Five neutrons in the 0i13/2 shell with a delta force: bounds on the lowest I = 3/2 level

Five neutrons occupy one j = 13/2 orbit, a finite basis of 14 states, as in the simplest model of ¹⁸⁷Pb on a ¹⁸²Pb core. In MeV,
H = −2 n₀ − 0.49 n₂ − 0.27 n₄ − 0.17 n₆ − 0.12 n₈ − 0.08 n₁₀ − 0.05 n₁₂,
where n_J counts the pairs of angular momentum J = 0, 2, …, 12. The pair energies are those of an attractive contact force, scaled and rounded. Bound E, the lowest of the three levels with total spin I = 3/2.

Bounds are rounded outwards (lower ones down, upper ones up), and the certificate's collected terms down. Gaps and percentages come from the printed numbers.

⟨H⟩ depends only on the mean n_J ≥ 0, so minimizing it under any conditions that every state obeys bounds E from below. There are 5·4/2 = 10 pairs, so E ≥ 10·(−2) = −20. Written as a sum over pairs, I² fixes X = 6 n₂ + 20 n₄ + 42 n₆ + 72 n₈ + 110 n₁₀ + 156 n₁₂ at I(I + 1) + 5·3·j(j + 1) = 15/4 + 2925/4 = 735. These sum rules give −10.82, at n₀ = 275/52 and n₁₂ = 245/52.

The square of the rank-k multipole operator (k = 2, …, 13) can't be negative. Recoupled into pairs, it is G_k = 5 + 2 Σ R_k(J) n_J ≥ 0, with R_k(J) = −14{13/2 13/2 J; 13/2 13/2 k} (a 6j symbol). With v particles unpaired (the seniority), the quasi-spin Casimir gives n₀ = (5 − v)(11 − v)/28. The levels divide into 1 with v = 3 and 2 with v = 5, so n₀ ≤ 4/7.

Of these 13 inequalities the minimum violates seven. Each step imposes the violated one that raises the bound most. Only the closest runners-up are named, and bounds come from the unrounded minima.
1. Imposing n₀ ≤ 4/7 gives E ≥ −3.78, at n₀ = 4/7, n₂ ≈ 4.91 and n₁₂ ≈ 4.52. In its place, G₁₃ (which was −5.6) would give −5.70, G₃ (which was −8.9) would give −6.63 and G₇ (which was −6.6) would give −7.31.
2. G₁₃ ≈ 5 − 2 n₀ − 1.3 n₂ − 0.4673 n₄ − 0.0885 n₆ − 0.008 n₈ − 0.0003 n₁₀ − 3×10⁻⁶ n₁₂ is −2.5 there. Imposing G₁₃ ≥ 0 gives E ≥ −3.18, at n₀ = 4/7, n₂ ≈ 2.78, n₆ ≈ 2.80 and n₁₂ ≈ 3.85. In its place, G₃ (which was −5.7) would give −3.19 and G₅ (which was −1.8) would give −3.63.
3. G₃ = 5 − (48620 n₀ + 31603 n₂ + 2105 n₄ − 19994 n₆ − 16654 n₈ + 10725 n₁₀ + 17303 n₁₂)/24310 is −0.19 there. Imposing G₃ ≥ 0 gives E ≥ −3.17, at n₀ = 4/7, n₂ ≈ 2.84, n₆ ≈ 1.73, n₈ ≈ 1.34 and n₁₂ ≈ 3.52. In its place, G₅ (which was −0.31) would give −3.17.
4. G₅ = 5 − (184756 n₀ + 39083 n₂ − 81415 n₄ − 2886 n₆ + 64614 n₈ − 60159 n₁₀ + 73931 n₁₂)/92378 is −1.04 there. Imposing G₅ ≥ 0 gives E ≥ −3.14, at n₀ = 4/7, n₂ ≈ 2.68, n₆ ≈ 2.85, n₁₀ ≈ 0.214 and n₁₂ ≈ 3.69.
Now all 13 hold, and G₁₃ is no longer tight. For a certificate, subtract the conditions with rounded multipliers, collect terms, and give all 10 pairs the lowest coefficient:
H ≥ H − 1.354 (4/7 − n₀) − 0.09547 G₃ − 0.04632 G₅ − 0.002675 (X − 735)
≥ 0.4834 − 0.3625 n₀ − 0.3624 n₂ − 0.3561 n₄ − 0.3624 n₆ − 0.3457 n₈ − 0.3623 n₁₀ − 0.3623 n₁₂
≥ 0.4834 − 10·0.3625 ≥ −3.15. The unrounded certificate, which isn't printed, proves the stronger −3.14.
Leaving out one group at a time, the linear program falls to −5.00 without seniority and to −3.78 without the odd-rank G_k, and can spare the even-rank G_k.

Trial states in this sector bound E from above. One of greatest G₂, with n_J ≈ 0.01, 1.04, 1.91, 1.35, 1.90, 2.02, 1.76, gives E ≤ −1.75. The best I = 3/2 vector in 101 determinants (30 ms), with n_J ≈ 0.57, 0.40, 0.53, 3.09, 2.10, 1.64, 1.67, gives E ≤ −2.47. (The state of seniority 3 does as well, to two decimals.) The best vector's excess of 0.68 MeV over −3.15 comes from the certificate's terms (multiplier times value in the unrounded state), led by 0.09547·5.36 for G₃ (75%), 0.04632·2.51 for G₅ (17%) and 0.0168·2.10 for n₈ (5%). The other 3% is rounding and smaller terms.

For O of the form a†a†a† (T1) or a†a†a (T2), the three-body terms of O†O + OO† ≥ 0 cancel, which leaves 34 matrix conditions on the n_J, of size ≤ 7. Step 4 violates 16, above all T2 at rank 7/2. That one implies −107 n₀ − 33 n₂ + 149 n₄ + 47 n₆ − 25 n₈ + 119 n₁₀ − 58 n₁₂ ≥ 0, where step 4 has −204, and this cut alone gives −3.07. With all 34, a minimum (uncertified) has n_J ≈ 0.57, 1.95, 0.93, 1.62, 1.01, 1.01, 2.90.
conditions | E ≥ | gap | time
sum rules | −10.82 | 428% | <1 ms
linear program | −3.14 | 34% | 1 ms
+ T1 | −3.14 | 34% | 10 ms
+ T2 | −2.98 | 26% | 30 ms
Gaps to the upper bound are shares of the 1.95 MeV spread of the pair energies. So −2.98 ≤ E ≤ −2.47 MeV, with the lower bound from the T2 row, whose own certificate isn't printed.

Nearby spins have these numbers of levels, two lower bounds and upper bound.
I | levels | linear program | + T1, T2 | E ≤
1/2 | 1 | −2.36 | −2.15 | −1.75
3/2 | 3 | −3.14 | −2.98 | −2.47
5/2 | 5 | −3.13 | −2.97 | −2.52
7/2 | 5 | −3.11 | −2.95 | −2.56
9/2 | 7 | −3.09 | −2.93 | −2.71
11/2 | 7 | −3.06 | −2.91 | −2.85
13/2 | 8 | −4.18 | −4.11 | −4.00
15/2 | 8 | −2.98 | −2.84 | −2.65
The ground state lies at or below −4.00. Run on all 22 possible spins, listed or not, the linear program proves that it has I = 13/2, the least bound among the rest being −3.14 at I = 3/2.